A sum of squares for three coupled anharmonic coordinates

(a) A particle in three dimensions has H = −∇² + V with V = x⁴/4 + x²y² + 2x²z² + 9y²z² + 2z⁴ + 9x² + 2y² + 9z² (ħ²/2m = 1). E₀ is its lowest energy. Enclose E₀ between a sum of squares and a Gaussian.
(b) As in (a), with V = x⁴ + x²y² + 2x²z² + 9y²z² + 2z⁴ + 9x² + 2y² + 9z².
(c) As in (a), with V = 4x⁴ + x²y² + 2x²z² + 9y²z² + 2z⁴ + 9x² + 2y² + 9z².

Bounds are rounded outwards (lower ones down, upper ones up). Gaps and percentages come from the rounded numbers as printed.

(a) For any real vector field W, H = ΣAᵢ†Aᵢ + U with Aᵢ = ∂ᵢ + Wᵢ and U = V + div W − |W|². So E₀ ≥ min U.

W = (4x/3, 4y/3, 4z/3) has div W = 4 and |W|² = 16x²/9 + 16y²/9 + 16z²/9, so
  U = x⁴/4 + x²y² + 2x²z² + 9y²z² + 2z⁴ + 65x²/9 + 2y²/9 + 65z²/9 + 4
    = (1/4)(x² − 2z²)² + z⁴ + x²y² + 3x²z² + 9y²z² + 65x²/9 + 2y²/9 + 65z²/9 + 4
and E₀ ≥ 4.

W = (61x/20, 7y/5, 63z/20) has div W = 38/5 and |W|² = 3721x²/400 + 49y²/25 + 3969z²/400, so
  U = x⁴/4 + x²y² + 2x²z² + 9y²z² + 2z⁴ − 121x²/400 + y²/25 − 369z²/400 + 38/5
    = (1/4)(x² + 5z²/2 − 121/200)² + (7/16)(z² − 19/100)² + x²y² + 3x²z²/4 + 9y²z² + y²/25 + 74927/10000
and E₀ ≥ 74927/10000 > 7.492.

Upper bound. Let ψ² be Gaussian with variances (α, β, δ) and mean 0, so that its kinetic energy is 1/(4α) + 1/(4β) + 1/(4δ). Here ⟨V⟩ = 3α²/4 + αβ + 2αδ + 9βδ + 6δ² + 9α + 2β + 9δ. With α = 1/6, β = 1/4 and δ = 1/8, E₀ ≤ (3/2 + 1 + 2) + (1/48 + 1/24 + 1/24 + 9/32 + 3/32 + 3/2 + 1/2 + 9/8) = 389/48 < 8.105.

So 7.492 ≤ E₀ ≤ 8.105, a gap of 7.6% of the zero-point energy. Numerically (uncertified) E₀ ≈ 8.0594. On the same scale the lower bounds 4.000 and 7.492 miss it by 50% and 7.0%, and the upper by 0.57%.

(b) W = (4x/3, 4y/3, 4z/3) has div W = 4 and |W|² = 16x²/9 + 16y²/9 + 16z²/9, so
  U = x⁴ + x²y² + 2x²z² + 9y²z² + 2z⁴ + 65x²/9 + 2y²/9 + 65z²/9 + 4
    = (x² − z²)² + z⁴ + x²y² + 4x²z² + 9y²z² + 65x²/9 + 2y²/9 + 65z²/9 + 4
and E₀ ≥ 4.

W = (31x/10, 7y/5, 16z/5) has div W = 77/10 and |W|² = 961x²/100 + 49y²/25 + 256z²/25, so
  U = x⁴ + x²y² + 2x²z² + 9y²z² + 2z⁴ − 61x²/100 + y²/25 − 31z²/25 + 77/10
    = (x² + z² − 61/200)² + (z² − 63/200)² + x²y² + 9y²z² + y²/25 + 30031/4000
and E₀ ≥ 30031/4000 > 7.507.

Upper bound. Here ⟨V⟩ = 3α² + αβ + 2αδ + 9βδ + 6δ² + 9α + 2β + 9δ. With α = 3/20, β = 1/4 and δ = 3/20, E₀ ≤ (5/3 + 1 + 5/3) + (27/400 + 3/80 + 9/200 + 27/80 + 27/200 + 27/20 + 1/2 + 27/20) = 9787/1200 < 8.156.

So 7.507 ≤ E₀ ≤ 8.156, a gap of 8.0% of the zero-point energy. Numerically (uncertified) E₀ ≈ 8.1145. On the same scale the lower bounds 4.000 and 7.507 miss it by 51% and 7.5%, and the upper by 0.51%.

(c) W = (4x/3, 4y/3, 4z/3) has div W = 4 and |W|² = 16x²/9 + 16y²/9 + 16z²/9, so
  U = 4x⁴ + x²y² + 2x²z² + 9y²z² + 2z⁴ + 65x²/9 + 2y²/9 + 65z²/9 + 4
    = 4x⁴ + 2(z² + 1/18)² + x²y² + 2x²z² + 9y²z² + 65x²/9 + 2y²/9 + 7z² + 647/162
and E₀ ≥ 647/162 > 3.993.

W = (16x/5, 7y/5, 16z/5) has div W = 39/5 and |W|² = 256x²/25 + 49y²/25 + 256z²/25, so
  U = 4x⁴ + x²y² + 2x²z² + 9y²z² + 2z⁴ − 31x²/25 + y²/25 − 31z²/25 + 39/5
    = 4(x² + z²/8 − 31/200)² + (31/16)(z² − 7/25)² + x²y² + x²z² + 9y²z² + y²/25 + 944/125
and E₀ ≥ 944/125 = 7.552.

Upper bound. Here ⟨V⟩ = 12α² + αβ + 2αδ + 9βδ + 6δ² + 9α + 2β + 9δ. With α = 7/48, β = 1/4 and δ = 7/48, E₀ ≤ (12/7 + 1 + 12/7) + (49/192 + 7/192 + 49/1152 + 21/64 + 49/384 + 21/16 + 1/2 + 21/16) = 33641/4032 < 8.344.

So 7.552 ≤ E₀ ≤ 8.344, a gap of 9.5% of the zero-point energy. Numerically (uncertified) E₀ ≈ 8.3034. On the same scale the lower bounds 3.993 and 7.552 miss it by 52% and 9.0%, and the upper by 0.49%.